A donor at the centre of a square quantum well in a magnetic field

An electron between hard walls at z = 0 and 1 has H = ½(p + A)² − 1/r, with r measured from z = 0.5 on the axis, and A = (−y, x), in effective atomic units. In the continuum, enclose E, the lowest level with L_z = 0 that is even about the midplane, measured from ½π² + 1.

Bounds are rounded outwards (lower ones down, upper ones up), with the costs Δ rounded down, and θ and the lowest K up. Percentages come from the printed bounds, and the one after “at most” is rounded up.

With ρ the distance in the plane, 1/r ≤ 1/ρ, and dropping the diamagnetic term gives the two-dimensional level n = 1/2, E ≥ −2 − 1, the last term being B(L_z − 1)/2.

Subband n is sin(nπz). The next six subbands of even parity, 3, 5, 7, 9, 11 and 13, cost 8, 24, 48, 80, 120 and 168 times ½π² more than the lowest, or at least Δ = 39.4, 118, 236, 394, 592 and 829. Hydrogen's ground state and the diamagnetic inequality give ⟨1/r⟩ ≤ √(2⟨K⟩) for the whole kinetic energy K. The ratio of that bound to K's excess over the threshold falls as K grows. So in the higher subbands it is greatest at their lowest K, about 45.5, where it's √91/39.4 ≤ θ = 0.25. So 0.75Δ is left after the attraction. Let V(ρ) be the elements of 1/r from the lowest subband, with V₁ the diagonal one. Keeping that subband alone, the planar well of depth V₁ bounds E from above. Completing a square with each higher subband's remaining cost gives the deeper well W = V₁ + ΣV²/(0.75Δ), which bounds it from below. The table shows three of the V. Its W sums five, unrounded, and charges the rest of the variance to the sixth Δ.
ρ | 1/ρ | V₁ | V to 3 | V to 5 | V to 7 | variance of 1/r | W | 0.78/ρ + 0.31 + 0.5ρ²
0.04 | 25.0 | 9.66 | −5.0 | 3.0 | −2.1 | 43 | 10.7 | 19.8
0.06 | 16.7 | 8.11 | −3.6 | 1.9 | −1.1 | 19 | 8.61 | 13.3
0.09 | 11.1 | 6.62 | −2.4 | 1.0 | −0.51 | 7.4 | 6.84 | 8.98
0.1 | 10.0 | 6.25 | −2.2 | 0.83 | −0.39 | 5.6 | 6.42 | 8.12
0.2 | 5.00 | 4.01 | −0.80 | 0.13 | −0.044 | 0.66 | 4.03 | 4.23
0.3 | 3.33 | 2.94 | −0.37 | 0.016 | −0.010 | 0.14 | 2.94 | 2.96
0.4 | 2.50 | 2.31 | −0.19 | −0.0055 | −0.0052 | 0.038 | 2.31 | 2.34
0.7 | 1.43 | 1.39 | −0.047 | −0.0056 | −0.0020 | 0.0022 | 1.39 | 1.67
1 | 1.00 | 0.985 | −0.017 | −0.0026 | −9.0e-4 | 3.1e-4 | 0.985 | 1.59
The last column is proved to exceed W, so E ≥ −1 − 0.31 − 0.78²/(2·0.5²) ≥ −2.53. The mean squared separation along z is 1·(1/12 − 0.5/π²) ≈ 0.03267, so far out V₁ ≈ 1/ρ − 0.0163/ρ³.

Fine staircases put V₁'s level between −1.8887 and −1.8800, so E ≤ −1.8800. All the V² add up to the variance of 1/r in the lowest subband, so W's sum can stop after a few terms, with the remainder charged to the next Δ:
terms | next Δ | lower | gap/binding | seconds
0 | 39.4 | −1.9377 | 3.1% | 0.5
1 | 118 | −1.9217 | 2.2% | 0.5
2 | 236 | −1.9190 | 2.1% | 0.6
3 | 394 | −1.9182 | 2.0% | 0.6
5 | 829 | −1.9177 | 2.0% | 0.6
So one subband misses at most 2.1% of the binding energy, which is taken at the upper bound. The staircases' own error is 23% of the last gap.

The one-subband state has ⟨ρ⟩ ≈ 0.597 and ⟨V₁⟩ ≈ 2.26, and ⟨V²⟩/Δ is 0.72/39.4 ≈ 0.018 for 3, 0.21/118 ≈ 0.0018 for 5, 0.11/236 ≈ 4.7e-4 for 7, 0.064/394 ≈ 1.6e-4 for 9 and 0.043/592 ≈ 7.3e-5 for 11 (uncertified).

Moving the donor (at the centre only odd n couple):
its z | θ | lower | upper | gap/binding
0.5 | 0.25 | −1.9177 | −1.8800 | 2.0%
0.375 | 0.44 | −1.8733 | −1.7930 | 4.5%
0.25 | 0.44 | −1.6739 | −1.5865 | 5.5%
0.125 | 0.44 | −1.4052 | −1.3626 | 3.1%
0 | 0.44 | −1.1982 | −1.1811 | 1.4%
−0.25 | 0.44 | −0.94429 | −0.93734 | 0.74%